Lower bounds from smaller clusters, for a biexciton with hole mass 20 and electron mass 1

Four point charges move in continuous three-dimensional space, with H = Σ pᵢ²/2mᵢ + Σᵢ<ⱼ qᵢqⱼ/rᵢⱼ and ħ = 1. Particles 1 to 4 have charges +1, +1, −1, −1 and masses 20, 20, 1, 1. E is the bottom of the spectrum, at zero total momentum, with identical particles symmetric in space. Labels such as 13 name groups of particles. Bound E by splitting H.

Bounds are rounded outwards (lower ones down, upper ones up). Gaps, and percentages of them, come from the printed numbers.

If H is split into pieces, E is at least the sum of their ground energies. An attraction −g/r with kinetic energy νk²/2, where the momentum k is conjugate to the separation, has the ground energy −g²/(2ν). An isolated pair has ν = 1/mᵢ + 1/mⱼ:
attracting pairs | g | ν | energy alone
13, 14, 23, 24 | 1 | 1.05 | −10/21

Drop the repulsions (12, 34) and divide each particle's kinetic energy equally among its attractions. Rounded down, the pairs get ν₁₃ = ν₁₄ = ν₂₃ = ν₂₄ = 0.525, so E ≥ −½[4 × 1/0.525] ≥ −3.8096. Tuning the shares was found to gain under 1%.

At zero total momentum p₁ can be eliminated, and any combination Σcₙpₙ with cⱼ − cᵢ = 1 (and c₁ = 0) is conjugate to the separation of i and j. A semidefinite program picks
k₁₃ = 0.199p₂ + p₃ + 0.11p₄, ν₁₃ = 0.631
k₁₄ = 0.199p₂ + 0.11p₃ + p₄, ν₁₄ = 0.631
k₂₃ = −0.199p₂ + 0.801p₃ − 0.088p₄, ν₂₃ = 0.631
k₂₄ = −0.199p₂ − 0.088p₃ + 0.801p₄, ν₂₄ = 0.631
To three decimals, Σνk² is 0.1p₂² + 1.048p₃² + 1.048p₄² + 0.1p₂·p₃ + 0.1p₂·p₄ + 0.1p₃·p₄, and twice the kinetic energy is 0.1p₂² + 1.05p₃² + 1.05p₄² + 0.1p₂·p₃ + 0.1p₂·p₄ + 0.1p₃·p₄. Unrounded, the latter minus the former is positive semidefinite. So E ≥ −½[4 × 1/0.631] ≥ −3.1696.

A triple can also keep part of a repulsion. Each takes a positive part of the kinetic form, which fixes its three ν (rounded here, with their shares of the isolated values; the rest of each is spent in triples that lack that pair). Its energy is at least inf (hφ)/φ for its Hamiltonian h and any φ > 0 (Barta). Here log φ is a polynomial of 255 terms in compactified distances, and Bernstein expansions verify the infimum. With optimized shares:
134 (and likewise 234): potential −0.46/r₁₃ − 0.46/r₁₄ + 0.5/r₃₄, with ν₁₃ = 0.3233 (31%), ν₁₄ = 0.3233 (31%), ν₃₄ = 0.2833 (14%). Its pair 13 alone would have −0.3273, and the triple is above −0.33103.
123 (and likewise 124): potential −0.54/r₁₃ − 0.54/r₂₃ + 0.5/r₁₂, with ν₁₃ = 0.5678 (54%), ν₂₃ = 0.5678 (54%), ν₁₂ = 0.0010 (1.0%). Its pair 13 alone would have −0.2568, and the triple is above −0.32690.
So E ≥ −2 × 0.33103 − 2 × 0.32690 ≥ −1.3159.

Alternatively, keep all six forces. At each distance R of its nuclei, a hydrogen molecule's electrons lie above the clamped curve W(R), which includes 1/R and is bounded below separately. Let −ε(s) be the resulting lower bound on the nuclear motion sk²/2 + W, so that ε(0) = 1.1746. Let 3 and 4 play the molecule's electrons, with an inverse mass of at least a = 1, and keep only the relative motion of 1 and 2, whose inverse masses, rounded down, add up to ν = 0.1. Scaling gives s = ν/a ≥ 0.1, and E ≥ −ε/a = −1.0893/1 ≥ −1.0893.

From above, 200 correlated Gaussians give E ≤ −1.0461, in ball arithmetic. Relative to that energy:
pieces | E ≥ | gap | seconds
pairs, equal shares | −3.8096 | 264% | –
pairs, mixed momenta | −3.1696 | 203% | 0.01
triples | −1.3159 | 26% | 40
one hydrogen molecule | −1.0893 | 4.1% | –
Thus −1.0893 ≤ E ≤ −1.0461, from the row for one hydrogen molecule. Triples close 87% of the gap that pairs leave.

The rest is uncertified. The triples' own trial energies add up to −1.3024, so up to about 5.0% of their gap comes from bounding them, and the rest from the splitting. With the repulsions dropped, the best triples would give about −3.03. In the Gaussian state the repulsion is 0.572 (12) and 0.499 (34), or 50% of the pairs' gap of 2.1235. Each triple's mean in that state exceeds its bound. The last column is the loss, relative to |E|, of the best splitting without that triple and its copies.
triple | mean | excess, over all copies | loss without it
134 (×2) | −0.22947 | 0.20312 | 37%
123 (×2) | −0.29359 | 0.06662 | 92%

The relaxations' optimal ⟨1/r⟩, beside the Gaussian state's:
pairs | coupling | pairs' optimum | triples' optimum | Gaussians
12 | +1 | dropped | 0.50 | 0.572
13, 14, 23, 24 | −1 | 1.58 | 0.83 | 0.791
34 | +1 | dropped | 0.23 | 0.499